Casimir bounds for a Heisenberg magnet on a graph of nine sites and 18 bonds

Site i has spin sᵢ and spin vector Sᵢ (ħ = 1). Enclose the lowest eigenvalue E₀ of
  (a) H = S₁·S₂ + 3S₁·S₃ + 3S₁·S₄ + 3S₂·S₃ + 3S₂·S₄ + 2S₃·S₅ + 2S₃·S₆ + 2S₃·S₇ + 2S₄·S₅ + 2S₄·S₆ + 2S₄·S₇ + 2S₅·S₆ + 2S₅·S₇ + 3S₆·S₈ + 3S₆·S₉ + 3S₇·S₈ + 3S₇·S₉ + S₈·S₉, with all spins 1/2
  (b) H = 4S₁·S₂ + S₁·S₃ + S₁·S₄ + S₂·S₃ + S₂·S₄ + 4S₃·S₅ + S₃·S₆ + S₃·S₇ + 4S₄·S₅ + S₄·S₆ + S₄·S₇ + 4S₅·S₆ + 4S₅·S₇ + S₆·S₈ + S₆·S₉ + S₇·S₈ + S₇·S₉ + 4S₈·S₉, with all spins 1/2

Bounds are rounded outwards (lower ones down, upper ones up). Percentages come from the rounded numbers as printed.

(a) Giving each term its own lowest eigenvalue, E₀ ≥ −63/2. Larger blocks can do better, and the addition of angular momenta solves some of them.

If the spins of two groups of sites add up to p ≥ q, the scalar product of their spin vectors is at least −q(p + 1). Allowing stars (a site with some of its neighbours), write H as the sum of the left sides in
  (1/2)S₁·(S₂ + S₃ + S₄) ≥ −(1/2)·(1/2)·(5/2) = −5/8
  (1/2)S₂·(S₁ + S₃ + S₄) ≥ −5/8
  (1/2)S₃·(S₁ + S₂) ≥ −(1/2)·(1/2)·2 = −1/2
  2S₃·(S₁ + S₂ + S₅ + S₆ + S₇) ≥ −2·(1/2)·(7/2) = −7/2
  (1/2)S₄·(S₁ + S₂) ≥ −1/2
  2S₄·(S₁ + S₂ + S₅ + S₆ + S₇) ≥ −7/2
  2S₆·(S₅ + S₈ + S₉) ≥ −2·(1/2)·(5/2) = −5/2
  2S₇·(S₅ + S₈ + S₉) ≥ −5/2
  S₈·(S₆ + S₇ + S₉) ≥ −(1/2)·(5/2) = −5/4
  S₉·(S₆ + S₇) ≥ −(1/2)·2 = −1
The shared terms add up: 1/2 + 1/2 = 1 for S₁·S₂; 1/2 + 1/2 + 2 = 3 for S₁·S₃, S₁·S₄, S₂·S₃, S₂·S₄; 2 + 1 = 3 for S₆·S₈, S₆·S₉, S₇·S₈, S₇·S₉. So E₀ ≥ −33/2 = −16.5.

Over all pairs of a group with total spin S, Σ Sᵢ·Sⱼ = [S(S+1) − Σ sᵢ(sᵢ+1)]/2. Allowing fully connected groups, write H as the sum of the left sides in
  S₃·(S₁ + S₂) ≥ −1
  2S₃·(S₁ + S₂ + S₅) ≥ −5/2
  2S₄·(S₁ + S₂ + S₅) ≥ −5/2
  2S₆·(S₃ + S₄ + S₅ + S₈ + S₉) ≥ −7/2
  S₇·(S₈ + S₉) ≥ −1
  2S₇·(S₃ + S₄ + S₅ + S₈ + S₉) ≥ −7/2
  S₁·S₂ + S₁·S₄ + S₂·S₄ ≥ (3/4 − 3·(3/4))/2 = −3/4
  S₆·S₈ + S₆·S₉ + S₈·S₉ ≥ −3/4
Here 1 + 2 = 3 for S₁·S₃, S₂·S₃, S₇·S₈, S₇·S₉; 2 + 1 = 3 for S₁·S₄, S₂·S₄, S₆·S₈, S₆·S₉. So E₀ ≥ −31/2 = −15.5. Allowing bipartite blocks (two groups with every bond between them) gains nothing.

For an upper bound, take the state with
  S₃ + S₄ (spin 1) and S₁ + S₂ (spin 1) coupled to spin 0, with scalar product −2
  S₅ + S₈ + S₉ (spin 3/2) and S₆ + S₇ (spin 1) coupled to spin 1/2 up, with scalar product −5/2 and ⟨S₅ᶻ⟩ = ⟨S₈ᶻ⟩ = ⟨S₉ᶻ⟩ = 5/18, ⟨S₆ᶻ⟩ = ⟨S₇ᶻ⟩ = −1/6
In a group of sites at its largest spin p, Sᵢ acts as sᵢ/p times the group's spin, and an inner bond gives sᵢsⱼ. The moments follow from a rule: if spins p and q are coupled to total spin S with Sᶻ = S, the first has the mean z component [S(S+1) + p(p+1) − q(q+1)]/(2S + 2). A bond between separate factors of the state gives ⟨Sᵢᶻ⟩⟨Sⱼᶻ⟩. This gives ⟨H⟩ = 1/4 + 3·(−1/2) + 3·(−1/2) + 3·(−1/2) + 3·(−1/2) + 2·(−5/12) + 2·(−5/12) + 3·(−5/12) + 3·(−5/12) + 3·(−5/12) + 3·(−5/12) + 1/4 = −73/6 ≤ −12.1666.

Hence −15.5 ≤ E₀ ≤ −12.1666, a gap of 27% of the trial energy's depth below the spectrum's mean (at 0). Numerically (uncertified) E₀ ≈ −12.9579, so the lower bound has 76% of the slack.

(b) Term by term, E₀ ≥ −27.

Allowing stars, write H as the sum of the left sides in
  3S₁·S₂ ≥ −3·(1/2)·(3/2) = −9/4
  3S₈·S₉ ≥ −9/4
  (1/2)S₁·(S₂ + S₃ + S₄) ≥ −5/8
  (1/2)S₂·(S₁ + S₃ + S₄) ≥ −5/8
  (1/2)S₃·(S₁ + S₂ + S₅ + S₆ + S₇) ≥ −(1/2)·(1/2)·(7/2) = −7/8
  (1/2)S₄·(S₁ + S₂ + S₅ + S₆ + S₇) ≥ −7/8
  (7/2)S₅·(S₃ + S₄ + S₆ + S₇) ≥ −(7/2)·(1/2)·3 = −21/4
  (1/2)S₆·(S₃ + S₄ + S₅ + S₈ + S₉) ≥ −7/8
  (1/2)S₇·(S₃ + S₄ + S₅ + S₈ + S₉) ≥ −7/8
  (1/2)S₈·(S₆ + S₇ + S₉) ≥ −5/8
  (1/2)S₉·(S₆ + S₇ + S₈) ≥ −5/8
Here 3 + 1/2 + 1/2 = 4 for S₁·S₂, S₈·S₉; 1/2 + 1/2 = 1 for S₁·S₃, S₁·S₄, S₂·S₃, S₂·S₄, S₃·S₆, S₃·S₇, S₄·S₆, S₄·S₇, S₆·S₈, S₆·S₉, S₇·S₈, S₇·S₉; 1/2 + 7/2 = 4 for S₃·S₅, S₄·S₅; 7/2 + 1/2 = 4 for S₅·S₆, S₅·S₇. So E₀ ≥ −63/4 = −15.75.

Allowing fully connected groups, write H as the sum of the left sides in
  2S₁·S₂ ≥ −2·(1/2)·(3/2) = −3/2
  2S₈·S₉ ≥ −3/2
  2S₅·(S₃ + S₄ + S₆ + S₇) ≥ −2·(1/2)·3 = −3
  S₁·S₂ + S₁·S₃ + S₂·S₃ ≥ −3/4
  S₁·S₂ + S₁·S₄ + S₂·S₄ ≥ −3/4
  S₃·S₅ + S₃·S₆ + S₅·S₆ ≥ −3/4
  S₃·S₅ + S₃·S₇ + S₅·S₇ ≥ −3/4
  S₄·S₅ + S₄·S₆ + S₅·S₆ ≥ −3/4
  S₄·S₅ + S₄·S₇ + S₅·S₇ ≥ −3/4
  S₆·S₈ + S₆·S₉ + S₈·S₉ ≥ −3/4
  S₇·S₈ + S₇·S₉ + S₈·S₉ ≥ −3/4
Here 2 + 1 + 1 = 4 for S₁·S₂, S₈·S₉, S₃·S₅, S₄·S₅, S₅·S₆, S₅·S₇. So E₀ ≥ −12. Allowing bipartite blocks gains nothing.

For an upper bound, take the state with
  S₅ and S₃ + S₄ + S₆ + S₇ (spin 2) coupled to spin 3/2 up, with scalar product −3/2 and ⟨S₃ᶻ⟩ = ⟨S₄ᶻ⟩ = ⟨S₆ᶻ⟩ = ⟨S₇ᶻ⟩ = 9/20, ⟨S₅ᶻ⟩ = −3/10
  the singlets S₁·S₂ = S₈·S₉ = −3/4
This gives ⟨H⟩ = 4·(−3/4) + 4·(−3/8) + 1/4 + 1/4 + 4·(−3/8) + 1/4 + 1/4 + 4·(−3/8) + 4·(−3/8) + 4·(−3/4) = −11.

Hence −12 ≤ E₀ ≤ −11, a gap of 9.1% of the trial energy's depth below the spectrum's mean (at 0). Numerically E₀ ≈ −11.0000, so the lower bound has all of the slack.